A moment bootstrap for the t–J model on the honeycomb lattice at n = 2/3

Spin-½ electrons move on an infinite two-dimensional lattice with sites A and B in each cell, and the operators c are projected so that no site is doubly occupied. Each cell's bonds, with the far end's cell offset in brackets, are A–B, B–A(1,0), B–A(0,1). Each site has three bonds.

  H = Σ_bonds [−t T_ij + J(S_i·S_j − (1/4) n_i n_j)],

with T_ij = Σ_σ (c†_iσ c_jσ + h.c.), n_i = n_i↑ + n_i↓ and S_i the spin at i. Here t = 1 and J = 0.5. There are n = 2/3 electrons per site, or 4/3 per cell, and e is the ground-state energy per site. Which families of operators raise the lower bound on e most?

Bounds on e are rounded outwards (lower ones down, upper ones up), and a tiny safety margin can shift even round values. Gaps and percentages come from the rounded bounds.

For any operators O_a, the matrix ⟨O_a† O_b⟩ is positive semidefinite. The expectation values (moments) of a ground state averaged over the symmetries of H obey this. So the least energy of all symmetric moments that do, and that have the given density, is a lower bound, which a sum of squares certifies. Sites are named by position, so B10 is site B of cell (1,0). The equation of motion
  [c↑(A11), H] = −[c↑(B01) + c↑(B10) + c↑(B11)] − 0.125 [n(B01) + n(B10) + n(B11)] c↑(A11) + 0.25([S(B01) + S(B10) + S(B11)]·σ c(A11))↑ + 0.5 n(A11) [c↑(B01) + c↑(B10) + c↑(B11)] − (S(A11)·σ [c(B01) + c(B10) + c(B11)])↑
suggests which O to try, with σ the Pauli matrices.

Positive density matrices on single bonds, kept throughout, give e ≥ −1.2501. At that optimum the amplitudes g = ⟨c†_i↑ c_j↑⟩ around a site have Σg² = 3 × 0.1667² ≈ 0.083, within Pauli's limit ⟨n↑⟩(1 − ⟨n↑⟩) = 0.333 × 0.667 ≈ 0.222. Operators are taken from windows: those of radius 0 to 5, counted in bonds, around the sites A00 B00 hold 2, 6, 14, 24, 38 and 54 sites. Taking as O every c_i and c†_i in the largest window gains nothing at this precision. That optimum has Σg² = 3 × 0.1667² ≈ 0.083. The site is empty, spin up or spin down with probabilities 0.333, 0.3335 and 0.3335, and Cauchy–Schwarz limits Σg² to 0.333 × 0.3335 ≈ 0.111.

Upper bounds come from trial states. Uncorrelated sites, filled at random, have energy −1/12. A Fermi sea with one fixed spin direction on each site (a net spin of 0.33 per site) gives e ≤ −0.6536. Separate strips holding 11/12 of the bonds, in matrix-product states of bond dimension 120, give e ≤ −0.7758. A gap is the distance from a lower bound to −0.7758, relative to the energy −1/12 + 0.7758 ≈ 0.6925 gained over the uncorrelated sites.

Each round now tries every remaining family and keeps the best. One-site operators fill the window of radius 4, and the others that of radius 3, which has 27 bonds. Here a pair i, j is a bond; a triple i, j, k is any three connected sites; l is two bonds from i; ñ_i = n_i − 2/3. Adjoints and all spin components are included. The 5-site ρ is the density matrix of the sites A01 B01 A10 B10 A11. A ground state also has ⟨[H, O]⟩ = 0, which is tried for number-conserving O of low degree whose equation needs no new moments. Trials above a size limit were skipped. Each entry is the rise of the rounded lower bound, in percent of the distance 0.4743 from −1.2501 to the upper bound, and 0 stands for anything under 0.05.
family | new moments at first | round 1 | round 2 | round 3 | round 4
{n_i, S_i, c†_i c_j} | 172 | 43.3 | 0 | 0 | 0
c_i c_j | 40 | 0 | 0.3 | 0 | 0
ñ_i c_j | 126 | 22.6 | 1.5 | kept | kept
S_i c_j | 187 | 69.5 | kept | kept | kept
S_i S_j | 59 | 0 | 0 | 0 | 0
ñ_i ñ_j c_k | 566 | 7.6 | 0.1 | not tried | not tried
ñ_i c_l | 305 | 0 | 0.3 | 0.8 | kept
S_i S_l | 169 | 0 | 0 | 0 | 0
5-site ρ | 242 | 50.8 | 0.4 | 0.3 | 0.1
⟨[H, O]⟩ = 0 | 0 | no equations | no equations | 0 | 0
Once ñ_i c_j is in, the gain from ñ_i c_l grows from 0.3% to 0.8%. Most of what 5-site ρ offered in round 1 is also supplied by S_i c_j. Most of what {n_i, S_i, c†_i c_j} offered in round 1 is also supplied by S_i c_j.

In the ladder each row adds to those above it. The last columns are some uncertified means at one optimum. Sums and limits use their unrounded values.
added | moments | largest matrix | seconds for this solve alone | lower bound | gap | T_ij | S_i·S_j | n_i n_j | Σg² | its Cauchy–Schwarz limit
bonds only | 4 | 2 | <0.1 | −1.2501 | 68% | 0.667 | −0.250 | 0.333 | 0.083 | 0.111
c_i | 35 | 54 | <0.1 | −1.2501 | 68% | 0.667 | −0.250 | 0.333 | 0.083 | 0.111
S_i c_j | 222 | 108 | 0.6 | −0.9204 | 21% | 0.498 | −0.147 | 0.333 | 0.047 | 0.111
ñ_i c_j | 440 | 162 | 3 | −0.9134 | 20% | 0.478 | −0.166 | 0.382 | 0.043 | 0.111
ñ_i c_l | 1078 | 258 | 16 | −0.9097 | 19% | 0.475 | −0.165 | 0.390 | 0.042 | 0.111
5-site ρ | 1270 | 258 | 16 | −0.9090 | 19% | 0.480 | −0.156 | 0.389 | 0.043 | 0.111

From the bound −0.9090 after round 4, leaving out c_i costs 0.0792; S_i c_j costs 0.0624; ñ_i c_j costs 0.0064; ñ_i c_l costs 0.0029; 5-site ρ costs 0.0007.

The gap 0.1332 of the best bound splits among the terms of H by the difference of their uncertified means:
term | coefficient per site | mean in the bound | in the best trial state | part of the gap
T_ij | −1.5 | 0.4795 | 0.4193 | 0.090
S_i·S_j | 0.75 | −0.1557 | −0.0960 | 0.045
n_i n_j | −0.1875 | 0.3888 | 0.4000 | −0.002

Result: −0.9090 ≤ e ≤ −0.7758, a gap of 19%. The best mean-field energy found, −0.6536, is too high by 0.1222 to 0.2554.